Quantum free energy of a crystal with the fluorite structure at T = 1/8

An infinite crystal has lattice vectors (0, 2, 2), (2, 0, 2) and (2, 2, 0), with A of mass 1 at (0, 0, 0) and B of mass 2 at (1, 1, 1), (3, 3, 3). Each pair along a unit vector n has energy ½κ(n·(u − u′))² in its displacements, with κ = 3 at distance √3 and κ = 2 at distance 2. With ħ and Boltzmann's constant 1, bound W, the excess of the quantum over the classical free energy per mode.

Bounds are rounded outwards (lower ones down, upper ones up), and the gaps between them come from the printed numbers.

W is the mean of g = T ln(sinh y/y), y = 4√x, over the eigenvalues x = ω² of D, the matrix of force constants with each row divided by the mass of its site. As a sum of T ln(1 + x/ν²) over Matsubara frequencies ν, g(x) has derivatives of alternating sign. Since (a − b)² ≤ 2a² + 2b² for each spring, x is at most twice the highest ω² of one atom with the rest clamped, so x ≤ 16.

Site A has eight springs of 3 to mass 2, so its own block of D has eigenvalues 8, 8, 8 and it adds to tr D² 3×8² + 8×9/2 = 228.
Each of the two sites B has four springs of 3 to mass 1 and six springs of 2 to mass 2, so its own block of D has eigenvalues 4, 4, 4 and it adds to tr D² 3×4² + 4×9/2 + 6×1 = 72.

For k = 0, 1, …, the moments mₖ = ⟨xᵏ⟩ begin 1, 16/3, 124/3, 1132/3, 11060/3, 111296/3, 1136066/3, 11689232/3. The means of (16 − x)xᵏ begin 32/3, 44, 284, 7052/3, 21888, 214890.

A Gauss, Radau or Lobatto rule replaces the spectrum by a few weighted nodes with the same moments up to order K, fixing none, one or both ends of x's range as nodes. The others are the roots of a polynomial that is orthogonal under the weight which vanishes at those ends. The rule integrates a Hermite interpolant of g, whose remainder has one sign, so rules with a node at 0 give lower bounds and the others upper bounds.
K = 1: Lobatto gives (2/3) g(0) + (1/3) g(16), so W ≥ 0.522.
   Gauss gives g(16/3), so W ≤ 0.791.
K = 2: Radau gives (29/93) g(0) + (64/93) g(31/4), so W ≥ 0.690.
   Radau gives (256/285) g(33/8) + (29/285) g(16) ≈ 0.5991 + 0.1594, so W ≤ 0.759.
K = 3: Lobatto gives (205/852) g(0) + 0.7142 g(71/11) + (19/420) g(16) ≈ 0 + 0.638 + 0.071, so W ≥ 0.709.
   Gauss, from the roots of 29x² − 353x + 684, gives 0.6026 g(2.418) + 0.3974 g(9.754) ≈ 0.279 + 0.461, so W ≤ 0.740.
K = 4: Radau, from the roots of 171x² − 2287x + 5626, gives (745/8439) g(0) + 0.56690 g(3.2495) + 0.344815 g(10.1247) ≈ 0 + 0.32185 + 0.40907, so W ≥ 0.7309.
   Radau, from the roots of 123x² − 1415x + 2562, gives 0.5682 g(2.251) + 0.4231 g(9.253) + 0.008706 g(16) ≈ 0.24974 + 0.47470 + 0.01364, so W ≤ 0.7381.
K = 5: Lobatto, from the roots of 12810x² − 166209x + 388439, gives 0.07533 g(0) + 0.56128 g(3.0576) + 0.3612 g(9.917) + 0.002190 g(16) ≈ 0 + 0.3056 + 0.4231 + 0.0034, so W ≥ 0.7321.
   Gauss, from the roots of 1490x³ − 24423x² + 103741x − 106028, gives 0.3383 g(1.508) + 0.34854 g(4.5780) + 0.313200 g(10.3049) ≈ 0.11110 + 0.24914 + 0.37563, so W ≤ 0.7359.
K = 6: Radau, from the roots of 53014x³ − 978447x² + 5155305x − 7374416, gives 0.04312 g(0) + 0.45158 g(2.3326) + 0.2081 g(5.747) + 0.29720 g(10.377) ≈ 0 + 0.20356 + 0.17260 + 0.35798, so W ≥ 0.7341.
   Radau, from the roots of 702290x³ − 11117685x² + 44367171x − 41773376, gives 0.2965 g(1.373) + 0.37879 g(4.2405) + 0.32423 g(10.217) + 0.0004552 g(16) ≈ 0.09077 + 0.25735 + 0.38681 + 0.00071, so W ≤ 0.7357.

Gaps are relative to the last row's midpoint, W ≈ 0.735, and some odd K are skipped.
K | W ≥ | W ≤ | gap/W
6 | 0.7341 | 0.7357 | 0.22%
7 | 0.73449 | 0.73537 | 0.12%
8 | 0.73494 | 0.73532 | 0.052%
10 | 0.735094 | 0.735194 | 0.014%
12 | 0.735130 | 0.735164 | 0.0046%
These rules and 12 exact moments took 1 s. The Wigner–Kirkwood series begins 16/9 − 992/135 + 579584/8505 − 323584/405 ≈ −736.4, with growing terms. At K = 8, knowing only x ≤ 32 gives W ≤ 0.73534, and having no ceiling W ≤ 0.73537, which multiply the gap by 1.1 and 1.1.

Doubling the mass of every A changes the moments to 1, 4, 64/3, 130, 2542/3, …, and K = 12 then gives 0.617900 ≤ W′ ≤ 0.617915. The reduced isotopic partition-function ratio r per A has ln r = 9(W − W′)/T, so 8.4394 ≤ ln r ≤ 8.4431, where Bigeleisen and Mayer's first-order formula gives 32.0.